Levels of a sum of two powers, bounded by its classical partition function

In the continuum in three dimensions, H = −∇² + V(r) (ħ = 1, mass ½), with V(r) = r³ + 0.2√r. Bound the lowest level E for ℓ = 0, 1, 2, 5, 7, 8 and 9, from integrals of the Boltzmann factor e^(−tV). Errors, in brackets, are relative to the kinetic energy.

Bounds are rounded outwards (lower ones down, upper ones up). Errors come from the printed numbers, unless stated otherwise.

Dividing out r^ℓ makes each of these levels a ground state in D = 3 + 2ℓ dimensions. There the classical partition function is Z = cJ/t^(D/2), with J = ∫r^(D−1) e^(−tV) dr and c = 2^(1−D)/Γ(D/2). Golden–Thompson gives e^(−tE) ≤ Z for every t (Symanzik's bound). One can instead bound the kinetic energy by the density's entropy (log-Sobolev), and then use Gibbs' variational principle. That raises the bound to E ≥ (D ln(e/2) − ln Z)/t, which is exact for an oscillator. For comparison, Hardy's inequality gives E ≥ min[V + 0.25(D − 2)²/r²]. From above, ψ = e^(−tV/2) has the energy ⟨V⟩ + 0.25t²⟨V′²⟩, where V′ = 0.1/√r + 3r². Integrals are enclosed in interval arithmetic, and errors are measured from the middle of a validated node count's interval.

For ℓ = 0, D = 3, c = 1/(2√π) and 3.6427 < E < 3.6428, with a kinetic energy near 2.09.
- Hardy's inequality gives the minimum of V + 0.25/r², at r ≈ 0.69, so E ≥ 1.01 (126%).
- Symanzik, at t = 1: J ≈ 0.2771 and ln Z ≈ −2.549, so E ≥ 2.54 (53%).
- Log-Sobolev, at t = 0.72: J ≈ 0.40219, so tE is at least about 0.9206 + 1.6836, and E ≥ 3.616 (1.3%). Numerically, Gibbs' step causes 73% of the unrounded error.
- The trial state, at t = 0.71: ⟨V⟩ ≈ 1.5713 and ⟨V′²⟩ ≈ 17.0763, so E ≤ 3.724 (3.9%).

The log-Sobolev bound in the other sectors:
ℓ | c | t | J | ln Z | lower
1 | 1/(12√π) | 0.67 | 0.50535 | −2.7386 | 6.377 (0.93%)
2 | 1/(120√π) | 0.64 | 0.96409 | −3.8344 | 9.347 (0.73%)
5 | 1/(665280√π) | 0.57 | 30.1393 | −6.92073 | 19.140 (0.44%)
7 | 1/(518918400√π) | 0.55 | 577.10 | −9.2000 | 26.211 (0.36%)
8 | 1/(17643225600√π) | 0.53 | 3394.5 | −10.0047 | 29.877 (0.32%)
9 | 1/(670442572800√π) | 0.52 | 19918.0 | −11.03796 | 33.618 (0.30%)

The other two lower bounds, the trial state's upper bound, and the true level with its uncertified kinetic energy:
ℓ | Hardy | Symanzik | trial state | E between | ⟨T⟩
1 | 3.39 (81%) | 4.46 (52%) | 6.52 (2.9%) | 6.4116 and 6.4117 | 3.74
2 | 6.11 (59%) | 6.52 (52%) | 9.51 (2.2%) | 9.3874 and 9.3875 | 5.51
5 | 15.4 (33%) | 13.3 (52%) | 19.35 (1.4%) | 19.1903 and 19.1904 | 11.4
7 | 22.2 (26%) | 18.2 (52%) | 26.43 (1.0%) | 26.2671 and 26.2672 | 15.6
8 | 25.8 (23%) | 20.7 (52%) | 30.11 (0.99%) | 29.9344 and 29.9345 | 17.8
9 | 29.5 (21%) | 23.3 (52%) | 33.85 (0.86%) | 33.6780 and 33.6781 | 20.1

Hardy beats Symanzik for ℓ = 5, 7, 8 and 9, but never beats log-Sobolev here.